A Schur complement for hard-core bosons on a graph of five sites and five bonds

The bonds ⟨ij⟩ are 1–2, 2–3, 2–4, 2–5, 4–5. N bosons, at most one to a site, have H = Σ [V nᵢnⱼ − t(bᵢ†bⱼ + bⱼ†bᵢ)]. Enclose the lowest eigenvalue E₀ for
  (a) N = 2; t = 1; V = 4
  (b) N = 2; t = 1; V = 3
  (c) N = 2; t = 1; V = 6

Bounds, including intermediate ones, are rounded outwards (lower ones down, upper ones up). Percentages come from the rounded numbers as printed.

(a) No off-diagonal element is positive, so by Perron–Frobenius some ground state is nonnegative and has every symmetry. Up to the site permutations (1 3) and (4 5), the amplitudes (with their weights) are ψ₁ on 11000 (2), ψ₂ on 10100 (1), ψ₃ on 10010 (4), ψ₄ on 01010 (2), ψ₅ on 00011 (1). The weight w counts the configurations that share an amplitude. H is symmetric for the squared norm Σ wψ², and ⟨H⟩ = Σ wψ(Hψ)/Σ wψ². On the amplitudes, H acts as
  (Hψ)₁ = 4ψ₁ − ψ₂ − 2ψ₃
  (Hψ)₂ = −2ψ₁
  (Hψ)₃ = −ψ₁ − ψ₃ − ψ₄
  (Hψ)₄ = −2ψ₃ + 3ψ₄ − ψ₅
  (Hψ)₅ = −2ψ₄ + 4ψ₅

Single out ψ₃, which has the lowest diagonal entry. Call its index a, and write Hₐₖ for the coefficient of ψₖ in (Hψ)ₐ. The block Q of the other amplitudes has no positive off-diagonal element. So for any positive vector u, it exceeds the diagonal matrix of the ratios dₖ = (Qu)ₖ/uₖ by a sum of squares. Eliminating those amplitudes then proves H ≥ E, if E is below every dₖ and Σₖ HₐₖHₖₐ/(dₖ − E) ≤ Hₐₐ − E. With u = (5, 6, 5, 2) the ratios are 14/5, −5/3, 13/5, −1, and E = −1.88 passes:
  2/(14/5 + 1.88) + 2/(13/5 + 1.88) ≤ 0.8738 ≤ −1 + 1.88 = 0.88.

With u = (13, 14, 14, 5) the ratios are 38/13, −13/7, 37/14, −8/5, and E = −1.87 passes:
  2/(38/13 + 1.87) + 2/(37/14 + 1.87) ≤ 0.8605 ≤ −1 + 1.87 = 0.87.

For an upper bound, ψ = (3, 3, 7, 3, 1) has Hψ = (−5, −6, −13, −6, −2) and ⟨H⟩ = (−30 − 18 − 364 − 36 − 2)/(18 + 9 + 196 + 18 + 1) = −225/121 ≤ −1.8595. Second-order perturbation theory, Hₐₐ − Σₖ HₐₖHₖₐ/(Hₖₖ − Hₐₐ), gives −1 − 2/5 − 1/2 = −1.9, provably too low.

Hence −1.87 ≤ E₀ ≤ −1.8595, a gap of 0.56% of the trial energy's depth below the best unsymmetrized configuration (at 0). Numerically (uncertified) E₀ ≈ −1.8605, so the lower bound has 90% of the slack.

(b) Now
  (Hψ)₁ = 3ψ₁ − ψ₂ − 2ψ₃
  (Hψ)₂ = −2ψ₁
  (Hψ)₃ = −ψ₁ − ψ₃ − ψ₄
  (Hψ)₄ = −2ψ₃ + 2ψ₄ − ψ₅
  (Hψ)₅ = −2ψ₄ + 3ψ₅

Single out ψ₃. With u = (1, …, 1) the ratios are 2, −2, 1, 1, and E = −2.13 passes:
  2/(2 + 2.13) + 2/(1 + 2.13) ≤ 1.1233 ≤ −1 + 2.13 = 1.13.

With u = (6, 6, 7, 3) the ratios are 2, −2, 11/7, −5/3, and E = −2.05 passes:
  2/(2 + 2.05) + 2/(11/7 + 2.05) ≤ 1.0461 ≤ −1 + 2.05 = 1.05.

For an upper bound, ψ = (6, 6, 12, 7, 3) has Hψ = (−12, −12, −25, −13, −5) and ⟨H⟩ = (−144 − 72 − 1200 − 182 − 15)/(72 + 36 + 576 + 98 + 9) = −1613/791 ≤ −2.0391. Second-order perturbation theory gives −1 − 1/2 − 2/3 ≈ −2.167, provably too low.

Hence −2.05 ≤ E₀ ≤ −2.0391, a gap of 0.53% of the trial energy's depth below the best unsymmetrized configuration (at 0). Numerically E₀ ≈ −2.0412, so the lower bound has 81% of the slack.

(c) Now
  (Hψ)₁ = 6ψ₁ − ψ₂ − 2ψ₃
  (Hψ)₂ = −2ψ₁
  (Hψ)₃ = −ψ₁ − ψ₃ − ψ₄
  (Hψ)₄ = −2ψ₃ + 5ψ₄ − ψ₅
  (Hψ)₅ = −2ψ₄ + 6ψ₅

Single out ψ₃. With u = (2, 3, 2, 1) the ratios are 9/2, −4/3, 9/2, 2, and E = −1.66 passes:
  2/(9/2 + 1.66) + 2/(9/2 + 1.66) ≤ 0.6494 ≤ −1 + 1.66 = 0.66.

With u = (7, 9, 7, 2) the ratios are 33/7, −14/9, 33/7, −1, and E = −1.64 passes:
  2/(33/7 + 1.64) + 2/(33/7 + 1.64) ≤ 0.6295 ≤ −1 + 1.64 = 0.64.

For an upper bound, ψ = (4, 5, 13, 4, 1) has Hψ = (−7, −8, −21, −7, −2) and ⟨H⟩ = (−56 − 40 − 1092 − 56 − 2)/(32 + 25 + 676 + 32 + 1) = −623/383 ≤ −1.6266. Second-order perturbation theory gives −1 − 2/7 − 1/3 ≈ −1.619, provably too high.

Hence −1.64 ≤ E₀ ≤ −1.6266, a gap of 0.82% of the trial energy's depth below the best unsymmetrized configuration (at 0). Numerically E₀ ≈ −1.6269, so the lower bound has 98% of the slack.